Error bounds on the dipole moment μ_z of H₂CSc⁺

H₂CSc⁺ is planar (yz), with C–Sc in that order along the twofold axis z. It has C–H = 1.11 Å, C–Sc = 1.86 Å and ∠HCSc = 124°. Ĥ is the Coulomb Hamiltonian of 6 electrons (22 more are frozen) in 11 orbitals: 3b₂² 8a₁² 3b₁² of Hartree–Fock (RHF) in def2-TZVP, and the 8 virtual combinations closest to the MINAO space. Its rounded integrals define a finite-basis problem, not the continuum one. Energies are in mEh, with totals counted from E(RHF) = −798.468 Eh. The Fock levels are 3b₂ −693 (58% on C), 8a₁ −575 (63% on C), 3b₁ −461 (54% on C), 9a₁ −178 (98% on Sc), 1a₂ −65, 10a₁ −65, 4b₂ −46 (94% on Sc), 4b₁ 0.4 (55% on Sc), 11a₁ 51 (71% on Sc), 12a₁ 421 (54% on H) and 5b₂ 468 (55% on H). Percentages are uncertified weights of orbitals on sets of like atoms and, below, of vectors in excitations i → a of the RHF determinant (only the largest are listed).

ψ is the lowest of 2361 ¹A₁ states (in C₂v), and A is the dipole moment μ_z, Σqz over all charges q, about the centre of nuclear charge (in D). Operators are projected on these states. Enclose ⟨A⟩ in ψ from the means E, a and standard deviations σ, Δ of Ĥ, A in trial states φ: configuration interaction truncated by excitation rank. A sharp floor under the second level may be used. Bounds are rounded outwards. Widths are taken from the printed bounds; other table entries, intermediate steps and diagnostics use unrounded values.

As an exception, ratios quoted in the text come from the printed numbers. Bounds on sin θ are rounded up, and the worst-case cos θ down.

The one-electron matrix of A has the rounded eigenvalues −4.95, −3, −2.7, …, 5.94, 9.08, 9.68, and the frozen electrons add −21.37. Filling the unrounded ones from either end with 3 pairs gives A₋ = −42.7 ≤ A ≤ A₊ = 28.1. Shell by shell, RHF gives −21.375 (frozen electrons) + 2×7.415 (3b₂) + 2×3.953 (8a₁) + 2×2.680 (3b₁) ≈ 6.72. The determinant's Δ² = 2×4.11² (3b₁ → 4b₁) + 2×3.64² (8a₁ → 11a₁) + 2×1.63² (3b₂ → 4b₂) + 2×1.60² (3b₂ → 5b₂) + 2×0.733² (8a₁ → 9a₁) + … ≈ 8.51², and its σ² = 292² is 27% 8a₁ 3b₁ → 4b₁ 11a₁, 18% 3b₁² → 4b₁² and 13% 3b₂² → 5b₂². The second ¹A₁ level (50% 8a₁ → 10a₁), rounded down, is β = 58. A verified Cholesky factorization of Ĥ − β plus a rank-one term proves that only ψ lies below it (this step needs the whole matrix, and is not timed below).

Write ψ = φ cos θ + χ sin θ, with χ ⊥ φ. Any admixture of levels above β adds to the spread of φ's energy, so (Temple, Eckart) tan θ ≤ σ/(β − E), which for CISD is 108.5/(58 + 77.6): at worst, sin θ = 0.6248 and cos θ = 0.7807. If B ⪰ 0 has mean b in φ, Cauchy–Schwarz gives ⟨B⟩ ≥ ⟨ψ|B|φ⟩²/b ≥ (b cos θ − Δ sin θ)²/b for a positive bracket (Weinhold). Here a = 5.67 and Δ = 7.027. For B = A + 42.7 the bracket is 48.37×0.7807 − 7.027×0.6248 = 33.37, so ⟨A⟩ ≥ −42.7 + 33.37²/48.37 ≈ −19.7. For B = 28.1 − A the bracket is 22.43×0.7807 − 7.027×0.6248 = 13.12, so ⟨A⟩ ≤ 28.1 − 13.12²/22.43 ≈ 20.5.

The same steps for each trial state, with the milliseconds taken to find it, give:
φ | dimension | ms | E | σ | a | Δ | sin θ ≤ | lower | upper
RHF | 1 | <0.1 | 0.0 | 292 | 6.72 | 8.51 | 0.981 | A₋ | A₊
CISD | 95 | 0.6 | −77.6 | 108 | 5.67 | 7.03 | 0.625 | −19.7 | 20.5
CISDT | 446 | 10 | −80.9 | 77.7 | 6.05 | 6.72 | 0.489 | −11.1 | 16.6
CISDTQ | 1273 | 190 | −83.8 | 22.1 | 5.92 | 6.69 | 0.154 | 2.7 | 8.5
CISDTQ5 | 2035 | 1000 | −84.0 | 7.94 | 5.93 | 6.68 | 0.0559 | 5.0 | 6.8

⟨A⟩ is positive, as CISDTQ is the first to prove. The width at CISDTQ5 is 2.3 times 0.798, the distance from RHF's 6.723 to the uncertified true 5.925.

Diagonalization (uncertified) gives E₀ = −84.00 and ⟨A⟩ = 5.925, and locates the slack. For some of the trial states, the table compares the bound on sin θ that an exact E₀ would allow with the true value, and then shows what the error χ is made of and how much it changes ⟨A⟩:
φ | E − E₀ | Eckart's √((E − E₀)/(β − E₀)) | true sin θ | χ | unsigned cosine of χ and (A − a)φ | linear term, sin 2θ ⟨χ, Aφ⟩ | ⟨A⟩ − a
CISD | 6.4 | 0.22 | 0.071 | 47% triples | 0.29 | 0.29 | 0.25
CISDT | 3.1 | 0.15 | 0.044 | 84% quadruples | 0.19 | −0.11 | −0.13
CISDTQ | 0.18 | 0.037 | 0.0091 | 81% 5-fold excitations | 0.023 | 0.0028 | 0.0014
CISDTQ5 | 0.020 | 0.012 | 0.0026 | 97% 6-fold excitations | 0.035 | −0.0012 | −0.0013

At CISDT, the bound on sin θ is 11 times the truth: it allows for an error only 142 above E₀, while the root-mean-square excitation is 1770. For CISDT, (A − a)φ is 86% singles and χ mainly quadruples, and taking the two as parallel overstates the linear term 5.3-fold.

With CISDTQ5's sin θ ≤ 0.0559, other observables are bounded too:
observable | range | RHF | a | Δ | lower | upper
number of promoted electrons, the total occupation of the orbitals that RHF leaves empty | [0, 6] | 0 | 0.20 | 0.608 | 0.13 | 0.29
electron repulsion, Σ1/r_ij over pairs of the 6 active electrons (in Eh) | [3.46, 8.48] | 5.88 | 5.71 | 0.704 | 5.62 | 5.80

Varying C–Sc, with new orbitals, CISDTQ5 gives:
C–Sc | β − E | σ | sin θ ≤ | range | a | Δ | lower | upper
1.60 Å | 166 | 6.48 | 0.0390 | [−39.1, 25.9] | 4.5 | 6.60 | 3.9 | 5.1
1.86 Å | 142 | 7.94 | 0.0559 | [−42.7, 28.1] | 5.9 | 6.68 | 5.0 | 6.8
2.00 Å | 126 | 9.08 | 0.0719 | [−44.5, 29.8] | 6.3 | 6.74 | 5.1 | 7.5
2.20 Å | 102 | 10.3 | 0.101 | [−47, 32.5] | 6.6 | 6.94 | 4.6 | 8.3